Thermal magnetization of the spin-½ Ising antiferromagnet in a tilted field on the star (3.12.12) lattice at T = 4

The infinite star (3.12.12) lattice has sites A to F in each cell (x,y). The bonds are A–B, A–C, A–F(0,−1), B–C, B–E(−1,0), C–D, D–E, D–F, E–F and their translates, where a bare letter means cell 0. Each site has Pauli matrices X, Y, Z, and H is the sum of ZᵢZⱼ over bonds and −Xᵢ − 2 Zᵢ over sites. Bound ⟨Z₁⟩, where spin 1 is on A, in any equilibrium state at temperature T = 4 that has all of H's symmetries.

Bounds are rounded outwards (lower ones down, upper ones up), unless marked "about". Gaps come from the printed numbers.

In equilibrium no local operator a can lower the free energy, which gives the energy–entropy balance ⟨a†[H,a]⟩/T ≥ ⟨a†a⟩ ln(⟨a†a⟩/⟨aa†⟩). The right side is convex, and so at least its tangent (1 + t)⟨a†a⟩ − c⟨aa†⟩ whenever c ≥ eᵗ.

Number the nearby sites 2 = B, 3 = C, 4 = F(0,−1), 5 = E(−1,0). Then [H, X₁] = 2iY₁Z₂ + 2iY₁Z₃ + 2iY₁Z₄ − 4iY₁ and [H, Z₁] = 2iY₁, and so on. Symmetry, with complex conjugation, reduces the averages needed below to m₁ = ⟨Z₁⟩, m₂ = ⟨X₁⟩, m₃ = ⟨X₁Z₂⟩, m₄ = ⟨Z₁Z₂⟩, m₅ = ⟨Z₁Z₄⟩ and m₆ = ⟨X₁Z₄⟩. Each inequality is scaled to whole numbers.

For a lower bound:
a = X₂ + iY₂ + Z₂ has ⟨a†a⟩ = 3 − 2m₁ + 2m₂, ⟨aa†⟩ = 3 + 2m₁ − 2m₂ and ⟨a†[H,a]⟩ = −4 + 18m₁ + 4m₃ − 8m₄ − 4m₅ + 2m₆, and with t = 1/4, c = 9/7 gives −25 + 268m₁ − 142m₂ + 28m₃ − 56m₄ − 28m₅ + 14m₆ ≥ 0.
a = X₂ + iY₂ − Z₂ has ⟨a†a⟩ = 3 − 2m₁ − 2m₂, ⟨aa†⟩ = 3 + 2m₁ + 2m₂ and ⟨a†[H,a]⟩ = −12 + 22m₁ + 8m₂ − 4m₃ − 8m₄ − 4m₅ − 2m₆, and with t = −1/4, c = 11/14 gives −81 + 240m₁ + 142m₂ − 28m₃ − 56m₄ − 28m₅ − 14m₆ ≥ 0.
The positive operator (1 + Z₂Z₃)(1 + Z₁Z₃) gives 1 + 3m₄ ≥ 0.
Added with weights 1, 1, 35, these make −71 + 508m₁ − 7m₄ − 56m₅ ≥ 0. As no m exceeds 1 in size, m₁ ≥ 2/127, about 0.016.

For an upper bound:
a = X₂ − iY₂ has ⟨a†a⟩ = 2 + 2m₁, ⟨aa†⟩ = 2 − 2m₁ and ⟨a†[H,a]⟩ = 8 − 4m₁ + 2m₂ − 8m₄ − 4m₅, and with t = 1, c = 11/4 gives 7 − 21m₁ + m₂ − 4m₄ − 2m₅ ≥ 0.
The positive operator (1 − Z₃)(1 − Z₂) gives 1 − 2m₁ + m₄ ≥ 0.
The positive operator (1 − Z₄)(1 − Z₁) gives 1 − 2m₁ + m₅ ≥ 0.
Added with weights 1, 4, 2, these make 13 − 33m₁ + m₂ ≥ 0. As no m exceeds 1 in size, m₁ ≤ 14/33, about 0.424.

Imposing this for every a on k connected sites, at 12 equally spaced t up to ±1.375, with stationarity and positive density matrices on k + 1 sites, is a semidefinite program. Gaps are relative to the last interval's midpoint, 0.255.
k | shapes of k sites | unknown averages | m₁ ≥ | m₁ ≤ | gap | time
1 | 1 | 10 | −0.052 | 0.385 | 171% | 0.05 s
2 | 2 | 35 | 0.186 | 0.304 | 46% | 0.2 s
3 | 2 | 202 | 0.224 | 0.285 | 24% | 4 s

At k = 3, the range is [−0.980, 0.626] without the balance inequalities, [0.219, 0.392] with only the negative t, [0.186, 0.286] with only the positive t, and [0.222, 0.289] with four t up to ±1.125. Leaving out stationarity gives [0.213, 0.301]. At other temperatures, with the t spaced to suit, it is [0.100, 0.108] at T = 16, [0.162, 0.188] at T = 8, [0.264, 0.369] at T = 2 and [0.292, 0.409] at T = 1.